Gap of an Ising-like XXZ ferromagnet on the Shastry–Sutherland lattice

Spins ½ sit on the Shastry–Sutherland lattice (each site has 4 axial bonds and 1 diagonal bond). H sums a term h over the bonds: P + (1/2)Q on axial bonds and 2P + Q on diagonal bonds, where P projects on |↑↑⟩ − |↓↓⟩ and Q on the singlet. Bound the least nonzero level Δ in the limit of large tori.

All bounds are rounded outwards (lower ones down, upper ones up). The percentage width comes from the printed bounds.

In Pauli matrices, h = 3/8 − (3/8)XX′ + (1/8)YY′ + (1/8)ZZ′ on axial bonds and h = 3/4 − (3/4)XX′ + (1/4)YY′ + (1/4)ZZ′ on diagonal bonds. The two uniform products of |↑⟩ ± |↓⟩ have zero energy, and overlap by 0 per site.

Upper bounds. Call one ground state's spin 0 and the orthogonal spin 1. Then h on axial bonds gives 01 the energy 3/4, with amplitude 1/4 for 01 ↔ 10; h on diagonal bonds gives 01 the energy 3/2, with amplitude 1/2 for 01 ↔ 10. Waves of a few flips become orthogonal to both ground states on large tori. One flip spread evenly over all sites costs 4 × 1 + 1 × 2 = 6. The best one-flip Bloch wave found gives Δ ≤ 3.751.

Lower bounds come from H² ≥ γH. In H², products of disjoint bonds are ≥ 0, and adjacent ones obey {h,h′} ≥ −c(h + h′), with c set by the worse parity sector of three spins:
axial then axial, on ↑↑↑, ↓↓↑, ↓↑↓, ↑↓↓: h + h′ = [[4,−2,0,−2], [−2,3,−1,0], [0,−1,2,−1], [−2,0,−1,3]]/4, {h,h′} = [[8,−6,4,−6], [−6,4,−3,5], [4,−3,2,−3], [−6,5,−3,4]]/16, c = 1/12
axial then diagonal, on ↑↑↑, ↓↓↑, ↓↑↓, ↑↓↓: h + h′ = [[6,−2,0,−4], [−2,4,−2,0], [0,−2,3,−1], [−4,0,−1,5]]/4, {h,h′} = [[8,−6,4,−6], [−6,4,−3,5], [4,−3,2,−3], [−6,5,−3,4]]/8, c = (−16 + √418)/36 ≤ 0.124
Also (1/2)h ≤ h² ≤ h on axial bonds and h ≤ h² ≤ 2h on diagonal bonds. So the weakest bonds, the axial ones, are left with γ = 1/2 − 6 × 1/12 − 2 × 0.124 ≈ −0.25, which proves nothing.

Knabe's argument squares the star of bonds at each site, which counts each adjacent pair once and each h² twice. The star of 5 has gap ≥ 0.678 (a root of 4x³ − 27x² + 43x − 18). Then the weakest bonds, the diagonal ones, are left with γ = 0.678 + 0.678 − 2 ≈ −0.64, which proves nothing.
The triangles of bonds have gap (17 − √33)/8 ≥ 1.406. Square each instead, correct the count of h², and pay c for the adjacent pairs left over. Then the weakest bonds, the diagonal ones, are left with γ = 2 × 1.406 − 2 − 4 × 0.124, and Δ ≥ 0.316.

A semidefinite program instead splits H² − γH, sharing out its nearby products and each P and Q among clusters so that every cluster's operator is ≥ 0:
clusters added | shapes so far | unknown weights | Δ ≥ | seconds
three connected sites | 4 | 12 | 1.02 | 0.04
a site with its neighbours and all their mutual bonds | 5 | 38 | 1.44 | 0.1
loops of 3 and 4 sites | 6 | 42 | 2.10 | 0.1
all connected sets of 4 | 20 | 171 | 2.14 | 0.3
all connected sets of 5 | 72 | 1005 | 3.726 | 4
Without the products of disjoint bonds, the last row would give 1.36.

So 3.726 ≤ Δ ≤ 3.751, a width of 0.67% of the upper bound.